Torsional levels of oxazole-4-carbaldehyde

Let φ be the N–C–C–O dihedral angle of oxazole-4-carbaldehyde (SMILES O=Cc1cocn1). In cm⁻¹, on 2π-periodic functions,

H = −(d/dφ)F(d/dφ) + V, F = 2.08 + 0.01 cos φ + 0.1 cos 2φ,
V = 1719 + 479 cos φ − 1327 cos 2φ − 68 cos 3φ + 19 cos 4φ.

V was fitted to MP2/def2-TZVP energies along a relaxed scan (rms error 2 cm⁻¹), and F to the inverse reduced moment of inertia; the rounded numbers define H. Let E₀ < E₁ < … be the levels whose states are even in φ. Bound the ground level E₀ and the spacings above it, and find what they prove about the shape of oxazole-4-carbaldehyde. All claims are about this model, not about experiment.

Bounds, including derived ones, the tabulated min U and any figure marked "at least", are rounded outwards (lower ones down, upper ones up). Percentages come from the printed numbers.

Between 0° and 180°, V peaks at 83° (3106.1). The well at 0° has V = 822.000 and V″ = 5137.00, so its harmonic quantum is √(2·2.19000·5137.00) = 150.000 and its harmonic ground level 897.000. The well at 180° has V = 0.000 and V″ = 4871.00, so its harmonic quantum is √(2·2.17000·4871.00) = 145.396 and its harmonic ground level 72.698.

For any S(φ), Barta's inequality with exp S gives E₀ ≥ min U, where U = V − (FS′)′ − FS′². A cosine series S makes U a polynomial in cos φ, whose minimum is checked by Sturm's theorem.

S = −33.23 cos φ gives U ≈ 598.204 + 408.783 cos φ − 234.142 cos 2φ − 70.224 cos 3φ + 46.606 cos 4φ, with the minima 749 at 0° and 71.991 at 173°.

S = −38.47 cos φ − 1.3 cos 2φ gives a U with the minima 72.6587 at 65° and 72.1592 at 173°.

S = −38.427112 cos φ − 0.9220421 cos 2φ + 0.1612606 cos 3φ gives a U with the minima 72.670938 at 101°, 72.234087 at 168° and 72.234088 at 180°.

cosines in S | best min U found | distance to the upper bound 72.234204, relative to the zero-point energy 72.2 | time
1 | 71.99 | 0.34% | 90 ms
2 | 72.159 | 0.10% | 100 ms
3 | 72.23408 | 0.00017% | 200 ms

Excited levels need another argument. Keep cos mφ for m ≤ M. Within the omitted waves H ≥ 1.97m², and only the first 4 of them couple back, so a finite matrix bounds every level from below. That floor passes E₃ only from m ≈ √(896.3/1.97) = 21.3. The upper ends are Ritz values, and the results after this table use M = 42. Rows that would repeat the one above are left out.

M | E₀ | E₃ | time
6 | [−304, 127] | [193, 1711] | 6 ms
12 | [−68, 75] | [443, 911] | 10 ms
18 | [72.197, 72.243] | [593, 897] | 10 ms
24 | [72.234195, 72.234209] | [831, 897] | 20 ms
30 | [72.234203, 72.234204] | [896.273995, 896.273996] | 30 ms

In this table Barta's bound with 3 cosines is passed at M = 24. The lowest harmonic level, 72.698, is too high by at least 0.46.

With E₁ in [358.5251, 358.5252], the spacing E₁ − E₀ is 286.29 to 286.30. The same truncation works in the other sector, where the bounds are subtracted before rounding. Among sin mφ, the lowest level is 143.91 to 143.92 above E₀. E₀ is about 3033.9 below the lowest peak, at 83°.

Which levels belong to the well at 0°? A Ritz vector's residual, over the certified distance to the neighbouring levels, bounds the error in any probability (Davis–Kahan), here by 2×10⁻⁸. The weights from 0° to 83°, with its symmetric images, are:

level | energy | weight
E₀ | [72.234203, 72.234204] | ≤ 0.001
E₁ | [358.5251, 358.5252] | ≤ 0.001
E₂ | [638.4931, 638.4932] | ≤ 0.001
E₃ | [896.273995, 896.273996] | ≥ 0.999

So E₃ is the first of these levels to lie mostly in that range, and it is below the well's rim, 3106.1. That conformer of oxazole-4-carbaldehyde is 824.03 to 824.04 cm⁻¹ above the ground level. Against the well at 180°, the minima alone would say 822.00, and the harmonic levels 824.30.

Gaps and ratios use the printed bounds unless stated. Intermediate decimals and uncertified values are each rounded from full precision.